Contact forces on a line: energy bounds for AAAAABB with masses 3 : 1

Particles on a continuous line, at zero total momentum, have H = Σpᵢ²/2mᵢ − Σgᵢⱼ δ(xᵢ − xⱼ), with ħ = 1, masses m_A = 3 and m_B = 1, and couplings g_AA = 1, g_AB = 2 and g_BB = 0. Like particles are bosons. Bound the bottom E of the spectrum of AAAAABB, and test its stability.

Bounds given as decimals are rounded outwards (lower ones down, upper ones up), and decimal values of ε down. Percentages come from the printed numbers.

Pairs. If the kinetic energy is shared out as Σaᵢⱼpᵢⱼ², with pᵢⱼ conjugate to xᵢ − xⱼ, each attractive pair contributes at least −g²/4a. With μ the reduced mass, the naive a = 1/(12μ) drops the pairs' overall motion, and Hall and Post's a = (mᵢ + mⱼ)/(2μΣm) does not. Their optimized version also mixes spectators' momenta into each pᵢⱼ (particles are numbered alphabetically). Percentages are gaps to the best upper bound, relative to its size.
The attractive pairs AA and AB get a = (1/18, 1/9) and E ≥ 10 × (−9/2) + 10 × (−9) = −135 (133%), or a = (2/17, 8/51) and E ≥ 10 × (−17/8) + 10 × (−51/8) = −85 (47%). With p₁₂ = (p₁ − p₂)/2 and p₁₆ = (p₁ − p₆)/2 + (11/80)(p₂ + p₃ + p₄ + p₅) + (3/16)p₇, the shares can be a = (0.088923, 0.21122), rounded down, and E ≥ −75.46 (30%).

Orderings. Cut space into the orderings of the particles, and split each contact's g into shares y and y′ for the two orderings that meet there. In one ordering, give the particles numbers u that step up by y from left to right. Completing the squares |∂ᵢΨ + 2mᵢuᵢΨ|², with Σmu shifted to 0, absorbs those shares and leaves the energy ε = −2[Σmu² − (Σmu)²/Σm], so E ≥ min ε. One choice is y = g/2. Another is Barta's, 2mᵢuᵢ = −∂ᵢ ln ψ for ψ = exp(−Σκᵢⱼ|xᵢ − xⱼ|) with κ = μg, and then ε is ψ's local energy. Mirror images are counted together.
Here κ = 3/2 (AA), 3/2 (AB) and 0 (BB).
ordering | ε for y = g/2 | 2mu from ψ | its ε
AAAAABB | −495/17 | −9, −6, −3, 0, 3, 15/2, 15/2 | −315/4
AAAABAB | −1103/17 | −9, −6, −3, 0, 9/2, 6, 15/2 | −261/4
AAAABBA | −831/17 | −9, −6, −3, 0, 9/2, 9/2, 9 | −219/4
AAABAAB | −1259/17 | −9, −6, −3, 3/2, 3, 6, 15/2 | −231/4
AAABABA | −1895/17 | −9, −6, −3, 3/2, 3, 9/2, 9 | −189/4
AAABBAA | −999/17 | −9, −6, −3, 3/2, 3/2, 6, 9 | −171/4
AABAAAB | −1215/17 | −9, −6, −3/2, 0, 3, 6, 15/2 | −225/4
AABAABA | −1787/17 | −9, −6, −3/2, 0, 3, 9/2, 9 | −183/4
AABABAA | −127 | −9, −6, −3/2, 0, 3/2, 6, 9 | −165/4
ABAAAAB | −971/17 | −9, −9/2, −3, 0, 3, 6, 15/2 | −243/4
ABAAABA | −87 | −9, −9/2, −3, 0, 3, 9/2, 9 | −201/4
BAAAAAB | −31 | −15/2, −6, −3, 0, 3, 6, 15/2 | −285/4
Halving is limited by AABABAA, where u = (0, 1/2, 3/2, 5/2, 7/2, 9/2, 5) and E ≥ −2[679/4 − (85/2)²/17] = −127 (119%). Barta's choice is limited by AAAAABB, and gives E ≥ −315/4 (36%).

Best shares. Maximizing min ε, with y + y′ ≥ g at each contact, is a convex problem, whose solution is rounded here. The last column compares its multipliers with the orderings' probabilities in the best one-term trial state, each rounded so that they add up to 1.
ordering | y | ε | probability
AAAAABB | 0.5, 0.5, 0.5, 0.5, 2.504, 0 | −58.34 | 0.126 / 0.104
AAAABAB | 0.5, 0.5, 0.5, 1.776, −0.504, 1.993 | −58.34 | 0.110 / 0.097
AAAABBA | 0.5, 0.5, 0.5, 1.929, 0, 0.007 | −58.33 | 0.063 / 0.066
AAABAAB | 0.5, 0.5, 1.071, 0.224, 0.5, 2.095 | −58.32 | 0.107 / 0.103
AAABABA | 0.5, 0.5, 1.199, 0.071, 1.343, −0.095 | −58.35 | 0.063 / 0.070
AAABBAA | 0.5, 0.5, 1.3, 0, 0.657, 0.5 | −58.33 | 0.052 / 0.061
AABAAAB | 0.5, 0.382, 0.929, 0.5, 0.5, 2.157 | −58.34 | 0.112 / 0.115
AABAABA | 0.5, 0.488, 0.801, 0.5, 1.438, −0.157 | −58.32 | 0.067 / 0.078
AABABAA | 0.5, 0.562, 0.7, 0.7, 0.562, 0.5 | −58.33 | 0.028 / 0.034
ABAAAAB | −0.291, 1.618, 0.5, 0.5, 0.5, 2.206 | −58.33 | 0.130 / 0.131
ABAAABA | −0.206, 1.512, 0.5, 0.5, 1.512, −0.206 | −58.34 | 0.039 / 0.045
BAAAAAB | 2.291, 0.5, 0.5, 0.5, 0.5, 2.291 | −58.33 | 0.103 / 0.096
So E ≥ −58.35, and with six decimals in y, E ≥ −58.33 (0.79%, 0.1 s).

Upper bounds. The state exp(−Σ c × gap between neighbours) is continuous if each rate c depends only on the two groups that the gap separates, and an ordering then has weight Π1/c, as does its mirror image.
Barta's ψ has c = 9 (A|AAAABB), 15/2 (B|AAAAAB), 15 (AA|AAABB), 27/2 (AB|AAAAB), 15 (BB|AAAAA), 18 (AAA|AABB), 33/2 (AAB|AAAB) and 18 (ABB|AAAA), and the weighted mean of its ε gives E ≤ −56.97. Rates (9.8, 6.7, 16, 14, 13, 19, 17, 18) give −57.62, and a sum of six such terms gives −57.87 (6.0 s).

Result. The same method bounds the fragments, whose energies are the break-up thresholds. For the whole cluster, −58.33 ≤ E ≤ −57.87. The thresholds obey E(AAAABB) ≥ −36.77, E(AAAAAB) ≥ −35.84, E(AAAAB) + E(AB) ≥ −23.05 and E(AAABB) + E(AA) ≥ −21.60, and the rest are no lower than the last, so AAAAABB is stable by at least 21.